Two-sided Dirac bounds for a quark with scalar confinement

In the continuum in three dimensions (ħ = c = 1, unit mass), the radial Dirac equations are G′ + κG/r = (1 + S + E − V)F and F′ − κF/r = (1 + S − E + V)G, with V = −0.7/r and S = 0.4r. The less singular solution is taken at r = 0. Bound the lowest level above −1 for κ = −1, κ = −2 and κ = 1. Errors are relative to E.

Bounds are rounded outwards (lower ones down, upper ones up). Errors come from the printed numbers.

Eliminating F shows that Q = ∫[(G′ + κG/r)²/(1 + S + E − V) + (1 + S − E + V)G²] dr vanishes on an eigenfunction. Its denominator is positive for E > −1, as V ≤ S. Completing the square with any guess y(r) for −F/G gives Q ≥ ∫(1 + y²)(L − E)G² dr, where L = V + ((1 + S)(1 − y²) + y′ − 2κy/r)/(1 + y²). So E ≥ inf L. Since Q falls as E rises, any G with Q < 0 at a trial energy puts a level below it (Talman's minimax). Averages are taken in G². From a simple start, and with coefficients from convex optimization, each step adds the term that does best and can be rounded and proved in interval arithmetic, with near ties going to the shorter formula. A few of the others, picked by rank, are compared with it, using unrounded and uncertified optima. The tables give L at a few radii, the lower bound's error, and the time to round and prove it. Errors are measured from the middle of a validated node count's interval.

Take κ = −1.
1. With y = 0.5, L = V + (0.75(1 + S) + 1/r)/1.25 ≥ 0.909, tightest at r ≈ 0.65.
2. Adding r/√(4 + r²) removes 96% of the error. That gain would be 99.7% as large with e^(−0.5r) and 32% with r/(0.01 + r²). With y = 0.412 + 0.235r/√(4 + r²), y′ + 2y/r = 0.824/r + 0.47(6 + r²)/(4 + r²)^(3/2) and L ≥ 0.9913, tightest at r ≈ 1.1.
A node count gives 0.99491 < E < 0.99492.
step | L(0.1) | L(0.39) | L(0.82) | L(1.4) | L(2) | error | time
1 | 1.624 | 0.950 | 0.919 | 1.007 | 1.130 | 8.6% | 10 ms
2 | 1.0073 | 0.9923 | 0.9925 | 0.9930 | 1.0125 | 0.36% | 0.1 s
G = r e^(−1.7r) has ⟨V + S⟩ = −1423/1700 ≈ −0.83706 and ⟨1.7²/(2.008 + S − V)⟩ ≈ 0.84502, whose sum is below 0.008, so E ≤ 1.008 (1.3%). G = r^0.84 e^(−1.51r) has ⟨V + S⟩ ≈ −0.903366 and ⟨(0.16/r + 1.51)²/(2.0014 + S − V)⟩ ≈ 0.904739, whose sum is below 0.0014, so E ≤ 1.0014 (0.65%). The Schrödinger equation gives about 1.3552, rest mass included, which these bounds exclude even without the node count.

Take κ = −2.
1. With y = 0.4, L = V + (0.84(1 + S) + 1.6/r)/1.16 ≥ 1.611, tightest at r ≈ 1.5.
2. Adding r/(5 + r) removes 99.6% of the error. That gain would be 97% as large with r/(25 + r²). With y = 0.1835 + 0.8079r/(5 + r), y′ + 4y/r = 0.734/r + 0.8079(25 + 4r)/(5 + r)² and L ≥ 1.69992, tightest at r ≈ 1.3.
3. Adding r/√(1 + r²) removes 95% of the error. That gain would be 98% as large with 1/(2 + r). With y = 0.18098 + 0.80607r/(5 + r) + 0.003326r/√(1 + r²), y′ + 4y/r = 0.72392/r + 0.80607(25 + 4r)/(5 + r)² + 0.003326(5 + 4r²)/(1 + r²)^(3/2) and L ≥ 1.700289, tightest at r ≈ 0.39, 1.4 and 3.3.
A node count gives 1.7003069 < E < 1.7003070.
step | L(0.5) | L(1) | L(1.6) | L(2.3) | L(3) | error | time
1 | 2.228 | 1.693 | 1.612 | 1.686 | 1.820 | 5.3% | 10 ms
2 | 1.70489 | 1.70016 | 1.70000 | 1.70022 | 1.70021 | 0.023% | 0.1 s
3 | 1.700319 | 1.700315 | 1.700296 | 1.700314 | 1.700294 | 0.0011% | 0.3 s
G = r² e^(−1.5r) has ⟨V + S⟩ = 17/120 ≈ 0.14167 and ⟨1.5²/(2.719 + S − V)⟩ ≈ 0.57662, whose sum is below 0.719, so E ≤ 1.719 (1.1%). G = r² e^(−2.06√(r² + 2.25)) has ⟨V + S⟩ ≈ 0.146913 and ⟨(2.06r/√(2.25 + r²))²/(2.7032 + S − V)⟩ ≈ 0.556212, whose sum is below 0.7032, so E ≤ 1.7032 (0.17%).

Take κ = 1.
1. With y = −0.5, L = V + (0.75(1 + S) + 1/r)/1.25 ≥ 0.9, tightest at r ≈ 0.65.
2. Adding r/(0.5 + r) removes 98% of the error. That gain would be 93% as large with 1/(1 + r). With y = −2.39 + 3.053r/(0.5 + r), y′ − 2y/r = 4.78/r − 6.106(1 + 4r)/(1 + 2r)² and L ≥ 1.61, tightest at r ≈ 0.21 and 1.4.
3. Adding e^(−2r) removes 82% of the error. That gain would be 99% as large with r e^(−r). With y = −2.68 + 3.4315r/(0.5 + r) + 0.287e^(−2r), y′ − 2y/r = 5.36/r − 6.863(1 + 4r)/(1 + 2r)² − 0.574(1 + r)e^(−2r)/r and L ≥ 1.6242, tightest at r ≈ 0.58 and 1.8.
A node count gives 1.62729 < E < 1.62730.
step | L(0.2) | L(0.63) | L(1.2) | L(2) | L(3) | error | time
1 | 1.15 | 0.91 | 0.97 | 1.13 | 1.35 | 45% | 10 ms
2 | 1.611 | 1.630 | 1.613 | 1.631 | 1.726 | 1.1% | 0.2 s
3 | 1.6398 | 1.6243 | 1.6264 | 1.6248 | 1.6503 | 0.19% | 0.2 s
G = r² e^(−1.7r) has ⟨V + S⟩ = −23/3400 ≈ −0.00676 and ⟨(3/r − 1.7)²/(2.646 + S − V)⟩ ≈ 0.65231, whose sum is below 0.646, so E ≤ 1.646 (1.1%).

Without the node counts, the best bounds above put E(−2) − E(−1) between 0.698 and 0.712, and E(1) − E(−2) between −0.079 and −0.054, which fixes the sign of this spin–orbit splitting.